Bose–Hubbard model on the simple cubic lattice at filling 1/2

Each site of the infinite simple cubic lattice holds any number of bosons, n = b†b. A site has 6 neighbours.
H = −Σ_⟨ij⟩ K_ij + Σ u_i, with K_ij = b_i†b_j + h.c. and u = 30n(n − 1).
Bound e, the lowest energy per site at mean density ⟨n⟩ = 1/2.

Bounds and percentage ranges are rounded outwards (lower ends down, upper ends up). Gaps and other percentages come from the printed numbers.

Anderson's bound writes H as a sum of overlapping cluster Hamiltonians h, each at least its lowest level. Single bonds need no chemical potential here. Each h conserves N = Σ n, so small N can be diagonalized (levels at or near the minimum are rounded down, to certified floors). For the tail of large N, h is bounded by a sum of one-site floors, since ±K_ij ≤ n_i + n_j.
A bond has h = −K₁₂ + (1/6)(u₁ + u₂). On |1, 1⟩, |2, 0⟩ (symmetrized) it is [0, −2; −2, 10]. For N = 0…2 the lowest levels are 0, −1.0001, −0.385. For whole n the floor is 5n² − 6n ≥ 9n − 10 on each end, so h ≥ 9N − 20, which is at least 7 from N = 3 on. So e ≥ 3 × (−1.0001) ≥ −3.001.

For the star of bonds around a site, let h be 0.5u + 0.4n at the centre, plus the mean of 0.5u + 0.35n − 3K over its 6 neighbours. For N = 0…7 the lowest levels are 0, −1.007, −1.381, −1.5421, −1.5418, −1.38, −1.006, 0.044. For whole n the floor is 15n² − 17.6n ≥ 4.4n − 7 on the centre and 2.5n² − (353/120)n ≥ 4.4n − 581/120 on each of 6 tips, so h ≥ 4.4N − 36.05, which is at least −0.85 from N = 8 on. The stars add up to H with u replaced by u + 0.75n, so e ≥ −0.375 − 1.5421 ≥ −1.918.

Trial states bound e from above. The best Gutzwiller product of one-site states that was found has probabilities P(0), P(1), … ≈ 0.503, 0.495, 0.002, <0.001, … with |⟨b⟩| = 0.55. From its unrounded amplitudes, on-site energy 0.159 and hopping −1.814 give e ≤ −1.655. Products of clusters of 2 sites, holding 1/6 of the bonds, give −1.668. Those of 4 sites, holding 1/3 of the bonds, give −1.682.

In the table, a cluster's bonds first have equal weights within a class, each with its share of its ends. Then each u, n and bond gets its own weight. The chemical potential is optimized for every entry. Sectors up to the listed N are certified one by one, on symmetric states, which hold the lowest level by Perron–Frobenius. A double star is a bond and every bond that touches it. Gaps from the reweighted bounds to −1.682 are relative to T = 1.84, the size of the hopping energy in the cluster product.
clusters | sites | N ≤ | states in the largest sector | e ≥ (equal) | e ≥ (reweighted) | gap | seconds
bonds | 2 | 24 | 13 | −3.001 | −3.001 | 72% | 0.04
4-rings | 4 | 6 | 16 | −2.256 | −2.256 | 31% | 0.02
two 4-rings on one bond | 6, 6 | 9 | 518 | −2.089 | −2.043 | 20% | 0.4
stars | 7 | 10 | 125 | −1.918 | −1.917 | 13% | 0.07
double stars | 12 | 16 | 18206 | −1.890 | −1.865 | 9.9% | 3

Once averaged over the lattice's symmetries, a state has the same ⟨n⟩, ⟨u⟩ and ⟨K⟩ throughout each class, and reweighting exploits that. The optimum of the equally weighted double stars has these uncertified averages:
part | averages | its best share of the class's u or K
α: 2 sites of degree 6 | ⟨n⟩ = 0.50, ⟨u⟩ = 0.157 | 0.60
β: 10 sites of degree 1 | ⟨n⟩ = 0.50, ⟨u⟩ = 0.160 | 0.40
1 bond α–α | ⟨K⟩ = 0.54 | 0.21
10 bonds α–β | ⟨K⟩ = 0.70 | 0.79
After reweighting, ⟨u⟩ = 0.159 on sites and ⟨K⟩ = 0.67 on bonds. Leaving the weights of n, of u or of the bonds unoptimized gives −1.865, −1.866 or −1.890. With all weights free, also making equivalent sites agree on every P(n) up to n = 4 adds nothing visible. At the reweighted optimum (−1.865) the 12-site cluster has N = 6, and P(n) ≈ 0.503, 0.495, 0.002, <0.001, … on a site of degree 6, against 0.503, 0.495, 0.002, <0.001, … in the cluster product. Thus −1.865 ≤ e ≤ −1.682, and the Gutzwiller bound is too high by 1.4% to 12% of T.

With the hopping scaled by s, using reweighted stars:
s | e ≥ | Gutzwiller e ≤ | its largest |⟨b⟩|
1/4 | −0.446 | −0.384 | 0.51
1/2 | −0.916 | −0.788 | 0.53
3/4 | −1.407 | −1.211 | 0.54
5/4 | −2.446 | −2.119 | 0.56
3/2 | −2.992 | −2.602 | 0.57
2 | −4.129 | −3.624 | 0.59
As e is concave in s, the true hopping energy at s = 1 is at least (−4.129 + 1.682)/1 = −2.447 and at most (−1.682 + 0.446)/0.75 = −1.648.